Gap at charge neutrality of a Dirac cone in an oblique superlattice with plane group p2

In the infinite plane, H = σ·p + U + mσz with p = −i∇ and

U = −0.2 C₂
m = 0.1 − 0.2 C₁
C₁ = cos x
C₂ = cos y

The coordinates are the phases of the reciprocal basis vectors b₁ and b₂, the second anticlockwise of the first, and energies are in units of ħ|b₁| times the cone's velocity. Reciprocal vectors G = (h, j) have integer entries, and |G|² = h² + 0.5hj + 1.25j². Number the bands in order as …, −1, 1, …, continuing from the bare cones. Bound Δ = min E₁(k) − max E₋₁(k). Γ is the point k = 0.

Bounds, including those on ‖W‖ and |k| below, are rounded outwards (lower ones down, upper ones up). Percentages and bounds on Δ come from the printed numbers.

Term-by-term estimates bound the two entries of W = U + mσz: −0.3 ≤ 0.1 − 0.2 C₁ − 0.2 C₂ ≤ 0.5 and −0.5 ≤ −0.1 + 0.2 C₁ − 0.2 C₂ ≤ 0.3. So ‖W‖ ≤ 0.5.

H has no lowest level, so a truncated matrix A gives no bound by itself. In the window |E| < 0.7, and for |k| ≤ 0.679, an omitted wave keeps a margin d = |G| − 0.679 − 0.5 − 0.7. If every d is positive, the omitted block of H − E has an inverse between ±1/d, even while W is being switched on. So by the Schur complement, with N states kept, bands −1 and 1 lie between levels N/2 and N/2 + 1 of A − R and the same levels of A + R, where R = Σ W|p⟩⟨p|W/d over the omitted states. A bound counts only if it falls inside the window. Where a coarse search puts the edges:

states | least d | E₋₁ at (0, 0), in A | certified | E₁ at (0, 0), in A | certified
18 | (√4 − 0.679) − 1.2 ≈ 0.12 | −0.0931 | [−0.0952, −0.0908] | 0.0931 | [0.0908, 0.0952]
46 | (√8.75 − 0.679) − 1.2 ≈ 1.08 | −0.09307 | [−0.09308, −0.09306] | 0.09307 | [0.09306, 0.09308]

The lattice's symmetries, with the spin turned to match, leave 1/2 of the zone, a polygon with corners (5/38, −10/19), (−5/38, 10/19), (23/38, −8/19), (15/38, 8/19) and (15/38, −11/19).

k | bare cones | E₋₁ | E₁
(0, 0) | 0, 0 | [−0.094, −0.093] | [0.093, 0.094]
(1/2, 0) | −0.50, 0.50 | [−0.403, −0.402] | [0.402, 0.403]
(0, 1/2) | −0.56, 0.56 | [−0.550, −0.549] | [0.549, 0.550]
(1/2, −1/2) | −0.66, 0.66 | [−0.605, −0.604] | [0.604, 0.605]
(5/38, −10/19) | −0.57, 0.57 | [−0.552, −0.551] | [0.551, 0.552]
(23/38, −8/19) | −0.68, 0.68 | [−0.589, −0.588] | [0.588, 0.589]

A is affine in k. On a triangle, the top Ritz value of A + R in the centre's states up to band −1 is convex, and so greatest at a corner. Six triangles give E₋₁ ≤ −0.040:

corners | top Ritz value there
(−5/76, 5/19), (−5/38, 10/19), (15/76, 4/19) | −0.293, −0.537, −0.286
(0, 0), (−5/76, 5/19), (15/76, 4/19) | −0.040, −0.274, −0.312
(5/38, −10/19), (0, 0), (15/38, 8/19) | −0.157, −0.045, −0.296
(5/38, −10/19), (23/38, −8/19), (15/38, −11/19) | −0.508, −0.552, −0.586
(5/38, −10/19), (23/38, −8/19), (15/38, 8/19) | −0.301, −0.540, −0.126
(15/76, 4/19), (−5/38, 10/19), (15/38, 8/19) | −0.324, −0.490, −0.554

For E₁, add to A − R a large multiple of the projector on the centre's states up to band −1. By its rank, the least eigenvalue is still at most the level that bounds E₁. That is concave, and so least at a corner. Six triangles give E₁ ≥ 0.040:

corners | least eigenvalue there
(−5/76, 5/19), (−5/38, 10/19), (15/76, 4/19) | 0.293, 0.536, 0.285
(0, 0), (−5/76, 5/19), (15/76, 4/19) | 0.040, 0.274, 0.312
(5/38, −10/19), (0, 0), (15/38, 8/19) | 0.151, 0.045, 0.291
(5/38, −10/19), (23/38, −8/19), (15/38, −11/19) | 0.507, 0.551, 0.586
(5/38, −10/19), (23/38, −8/19), (15/38, 8/19) | 0.297, 0.538, 0.120
(15/76, 4/19), (−5/38, 10/19), (15/38, 8/19) | 0.324, 0.488, 0.554

Conversely, E₋₁ ≥ −0.0930713 at Γ and E₁ ≤ 0.0930713 there too, so Δ ≤ 0.1861426. The slack is the distance to that, as a share of its size. Now bisect the worst cell repeatedly, each half keeping its parent's bound if that is better.

triangles | max E₋₁ ≤ | min E₁ ≥ | Δ ≥ | slack | time
6 + 6 | −0.040 | 0.040 | 0.080 | 57% | 46 ms
24 + 24 | −0.079 | 0.079 | 0.158 | 15% | 0.2 s
100 + 100 | −0.0930698 | 0.0930698 | 0.1861396 | 0.0016% | 0.97 s

So 0.1861396 ≤ Δ ≤ 0.1861426. Discarding the cells whose bounds rule them out puts the maximum within 0.0012 of Γ and the minimum within 0.0012 of Γ, up to symmetry.